Replacing the long-range repulsion in a C₁₂H₁₂ non-Kekulé diradical with one square by a short-range lower bound

The molecule is C₁₂H₁₂, with the SMILES [CH2]C([CH2])=CC(=C)C1=CC=C1C=C. Its 12 carbons, numbered in that order, have one π orbital each, and the 12 bonds are 1–2–3, 4–5–6, 7–8–9–10–11–12, 2–4, 5–7 and 7–10. The Hamiltonian is H = −t Σ hᵢⱼ + U Σ nᵢ↑nᵢ↓ + Σ Vᵢⱼ(nᵢ − 1)(nⱼ − 1), where hᵢⱼ = Σσ (c†ᵢσ cⱼσ + h.c.) hops along a bond. Here t = 2.4 eV and U = 11.13 eV. The geometry is idealized as flat, with bonds of 1.4 Å, regular rings, radial bonds from the rings and 120° angles in the chains; 1–2–4–5, 2–4–5–7, 4–5–7–10 and 7–10–11–12 are trans. The last sum has each pair of atoms once. At r Å apart, Vᵢⱼ is the Mataga–Nishimoto form U/(1 + Ur/14.4) rounded to 0.01 eV, which at the shortest distances gives 5.35 eV at 1.40 Å, 4.40 eV at 1.98 Å and 3.87 eV at 2.425 Å.

E₀ is the lowest energy of this finite Pariser–Parr–Pople model with 12 π electrons. How much of the repulsion can a short-range model keep, while staying below it as an operator?

Bounds are rounded outwards (lower ones down, upper ones up), and the uniform repulsion W is rounded down. Errors come from the printed numbers.

Up to one-body terms the repulsion is ½Σᵢⱼ Vᵢⱼnᵢnⱼ, with Vᵢᵢ = U. Some of its rows are:
atom 1: 11.13, 5.35, 3.87, 3.87, 2.88, 2.62, 2.34, 2.16, 1.82, 1.92, 1.72, 1.48
atom 2: 5.35, 11.13, 5.35, 5.35, 3.87, 3.52, 2.88, 2.49, 2.09, 2.29, 2.04, 1.71
atom 3: 3.87, 5.35, 11.13, 3.87, 3.52, 3.87, 2.62, 2.19, 1.93, 2.19, 2.05, 1.71
atom 4: 3.87, 5.35, 3.87, 11.13, 5.35, 3.87, 3.87, 3.28, 2.59, 2.83, 2.38, 1.95
atom 5: 2.88, 3.87, 3.52, 5.35, 11.13, 5.35, 5.35, 3.71, 3.08, 3.71, 3.08, 2.38
atom 6: 2.62, 3.52, 3.87, 3.87, 5.35, 11.13, 3.87, 2.83, 2.59, 3.28, 3.13, 2.40

Put xᵢ = nᵢ − 1, so that Σxᵢ = 0; all eigenvalues below are on such neutral vectors. If V − W is positive semidefinite on them, dropping ½x·(V − W)x can only lower the energy. This is Onsager's argument, and it leaves the repulsion W and a one-body potential. The simpler model's ground state, tried in the full H, also gives an upper bound. A uniform on-site W can be as large as V's least eigenvalue, 4.499 eV, whose charge pattern is (0.02, −0.13, 0.03, 0.22, −0.44, 0.13, 0.53, −0.31, 0.28, −0.47, 0.22, −0.09). With W = 4.49 eV, the dropped term's mean in H's numerical ground state is spread over V's eigenvectors as follows.

eigenvalue v | ⟨x²⟩ along it | ½(v − 4.49)⟨x²⟩
4.499 | 0.4662 | 0.002
4.793 | 0.4665 | 0.071
5.057 | 0.4410 | 0.125
5.467 | 0.3955 | 0.193
6.194 | 0.2619 | 0.223
6.584 | 0.2448 | 0.256
6.791 | 0.2400 | 0.276
7.550 | 0.2025 | 0.310
9.808 | 0.1072 | 0.285
11.284 | 0.0834 | 0.283
17.666 | 0.0252 | 0.166

A small semidefinite program then chooses, for each of three ranges, a W that is positive semidefinite on neutral vectors and makes that mean nearly least, and V − W ⪰ 0 is checked exactly after rounding. The longest-ranged W is not shown. The table has each entry where some W isn't 0.

atom or pair | V | W on-site | W up to one bond
1 | 11.13 | 7.38 | 6.89
2 | 11.13 | 3.74 | 6.66
3 | 11.13 | 6.44 | 6.48
4 | 11.13 | 5.55 | 6.22
5 | 11.13 | 3.91 | 5.78
6 | 11.13 | 5.97 | 6.24
7 | 11.13 | 4.67 | 5.43
8 | 11.13 | 4.28 | 6.93
9 | 11.13 | 5.32 | 6.63
10 | 11.13 | 3.61 | 5.59
11 | 11.13 | 5.05 | 7.04
12 | 11.13 | 5.50 | 7.81
1–2 | 5.35 | 0 | 1.30
2–3 | 5.35 | 0 | 1.16
2–4 | 5.35 | 0 | 0.97
4–5 | 5.35 | 0 | 0.72
5–6 | 5.35 | 0 | 0.72
5–7 | 5.35 | 0 | 0.66
7–8 | 5.35 | 0 | 0.65
7–10 | 5.35 | 0 | 0.39
8–9 | 5.35 | 0 | 1.33
9–10 | 5.35 | 0 | 0.48
10–11 | 5.35 | 0 | 0.91
11–12 | 5.35 | 0 | 1.84

Each interacting model's energy is certified by Barta's inequality in Lieb's cone of spin-reflection-positive states, in about 18 s. The best determinant found, with Sᶻ = 1, gives −18.179 eV, which is 1.574 eV above the last row's upper bound. Errors are measured from that bound, as shares of this correlation energy.

W | largest eigenvalue of V − W | dropped term's mean in H's state | Σ⟨nᵢ↑nᵢ↓⟩ in the simpler model | E₀ ≥ | E₀ ≤ | lower bound's error
none (Hartree) | 17.67 | 8.778 | degenerate | −31.822 | – | 767%
uniform on-site | 13.18 | 2.190 | 1.74 | −22.237 | −19.405 | 158%
on-site | 12.57 | 1.601 | 1.66 | −21.560 | −19.505 | 115%
up to one bond | 9.26 | 0.666 | 1.55 | −20.464 | −19.705 | 45%
up to two bonds | 6.69 | 0.370 | 1.51 | −20.139 | −19.737 | 25%
all of V | 0.00 | 0.000 | 1.47 | −19.754 | −19.753 | –

Cutting V off in the fluctuations x, while keeping the one-body potential, isn't safe. Taking U alone or U and the bonds' Vᵢⱼ as W leaves least eigenvalues of −6.63 and −8.55 eV in V − W, and gives energies of about −13.856 and −19.604 eV, both above E₀.